The number of promoted electrons in H₂CAlH from energy bounds alone

H₂CAlH is planar (yz), with C–Al–H′ in that order along the twofold axis z. It has C–H = 1.10 Å, C–Al = 1.79 Å, Al–H′ = 1.57 Å and ∠HCAl = 123°. Ĥ is the Coulomb Hamiltonian of 8 electrons (14 more are frozen) in 9 orbitals: 6a₁² 2b₂² 7a₁² 2b₁² of Hartree–Fock (RHF) in cc-pVDZ, and the lowest 5 of the 6 virtual combinations closest to the STO-3G space. Its rounded integrals define a finite-basis problem, not the continuum one. Energies are in mEh, with totals counted from E(RHF) = −281.426 Eh. The Fock levels are 6a₁ −547, 2b₂ −524 (51% on C), 7a₁ −441 (43% on C), 2b₁ −263 (70% on C), 3b₂ 188 (96% on Al), 3b₁ 256 (69% on Al), 8a₁ 265 (53% on Al), 9a₁ 663 (45% on H) and 4b₂ 711. Percentages are uncertified weights of orbitals on sets of like atoms and, below, of vectors in excitations i → a of the RHF determinant (only the largest are listed).

ψ is the lowest of 1408 ¹A₁ states (in C₂v), and A is the number of promoted electrons, the total occupation of the orbitals that RHF leaves empty. Operators are projected on these states. Enclose ⟨A⟩ in ψ from the concavity of the lowest energy of Ĥ + λA, using a sharp floor under the second level and these trial states, found anew at each λ in fixed orbitals: Ritz vectors in the Hartree–Fock determinant's Krylov spaces. Bounds are rounded outwards. Widths are taken from the printed bounds; other table entries, intermediate steps and diagnostics use unrounded values.

As exceptions, the worked example's bounds on ⟨A⟩, its δ, each λ* and ratios quoted in the text come from the printed numbers. The Ritz bound U is rounded up, and Temple's L down.

The RHF value is 0. A's spectrum lies between A₋ = 0 and A₊ = 8. With ψ as a trial state, the lowest ¹A₁ level of Ĥ + λA obeys E₀(λ) ≤ E₀(0) + λ⟨A⟩. So ⟨A⟩ is enclosed by a Ritz bound U ≥ E₀(0) and Temple's L = E − σ²/(β − E) ≤ E₀(±λ), where E and σ are a trial state's mean energy and spread. β is the second level (at λ = 0, 76% 2b₁ → 3b₁) rounded down, and is proved by an untimed Cholesky factorization after lifting the lowest state. λ is in mEh.

Krylov 4 (4 functions) has U = −54.13. At λ = 100, L = −45.794 − 24.213²/(363 + 45.794) ≈ −47.23, so ⟨A⟩ ≥ (−47.23 + 54.13)/100 ≈ 0.06. At λ = −50, L = −59.723 − 39.102²/(195 + 59.723) ≈ −65.73, so ⟨A⟩ ≤ (−54.13 + 65.73)/50 ≈ 0.24.
λ | E | σ | β | L | ⟨A⟩
−200 | −88.60 | 77.3 | 9 | −149.81 | ≤ 0.48
−100 | −66.78 | 47.7 | 136 | −78.01 | ≤ 0.24
−50 | −59.72 | 39.1 | 195 | −65.73 | ≤ 0.24
−20 | −56.23 | 35.1 | 230 | −60.53 | ≤ 0.32
−10 | −55.16 | 33.9 | 241 | −59.04 | ≤ 0.50
0 | −54.14 | 32.8 | 252 | −57.64 | –
20 | −52.21 | 30.7 | 275 | −55.09 | ≥ −0.05
50 | −49.58 | 27.9 | 308 | −51.77 | ≥ 0.04
100 | −45.79 | 24.2 | 363 | −47.23 | ≥ 0.06
200 | −39.82 | 18.9 | 470 | −40.52 | ≥ 0.06
500 | −28.86 | 10.8 | 782 | −29.01 | ≥ 0.05

Summed over excited states, the uncertified curvature −E₀″(0) is χ = 2×0.101²/535 (73% 6a₁ → 8a₁) + 2×0.148²/581 (60% 2b₁² → 3b₁²) + 2×0.125²/705 (43% 2b₁² → 8a₁²) + 2×0.117²/835 (24% 6a₁ 2b₁ → 3b₁ 8a₁) + … ≈ 0.000481. If the uncertainty δ = U − L(0) = 3.51 and χ stayed constant, ±λ would give a width of 2δ/λ + χλ, which is least, 0.12, at λ* = √(7.02/0.000481) ≈ 120. At the two best λ, though, E − L is 1.4 and 6.0. Of the actual 0.18, rounding aside, about 66% comes from the errors of L, 20% from curvature and the rest from the error of U. Upper bounds E cannot replace L: doing so at λ = ±20 would claim [0.0964, 0.1046], and miss the true 0.1066.

For each trial space, trying round λ in a range set by λ*, the excitation gap and A's spread, and with the width in units of 0.107, the distance from RHF's 0 to the uncertified true 0.107:
trial | dimension | ms each | δ | λ* | best λ tried | lower | upper | width
RHF | 1 | <0.1 | 260 | 1000 | 1000, −100 | A₋ | 4.9 | 46
Krylov 2 | 2 | 2 | 33 | 370 | 500, −100 | 0.02 | 0.77 | 7.0
Krylov 4 | 4 | 4 | 3.5 | 120 | 100, −50 | 0.06 | 0.24 | 1.7
Krylov 6 | 6 | 6 | 0.55 | 48 | ±50 | 0.088 | 0.139 | 0.48
Krylov 8 | 8 | 8 | 0.073 | 17 | ±20 | 0.098 | 0.117 | 0.18
Krylov 12 | 12 | 11 | 0.0028 | 3.4 | ±5 | 0.1049 | 0.1085 | 0.034

From Krylov 4 to Krylov 12, δ shrinks 1200-fold and the width 50-fold. Every other configuration has A ≥ 1, so the RHF determinant has a weight of at least 0.8915 in ψ. The largest changes of occupation from RHF are 6a₁ −0.018, 7a₁ −0.022, 2b₁ −0.049, 3b₁ +0.049 and 8a₁ +0.030 (uncertified).

Varying Al–H′, with new orbitals but λ kept near its best value above, Krylov 12 gives:
Al–H′ | RHF value | β − U | δ | λ | lower | upper
1.40 Å | 0 | 310 | 0.0035 | ±5 | 0.0996 | 0.1033
1.57 Å | 0 | 307 | 0.0028 | ±5 | 0.1049 | 0.1085
1.80 Å | 0 | 301 | 0.0036 | ±5 | 0.1206 | 0.1251
2.10 Å | 0 | 287 | 0.0034 | ±2 | 0.1562 | 0.1615

So ⟨A⟩ rises at each step from 1.40 Å to 2.10 Å.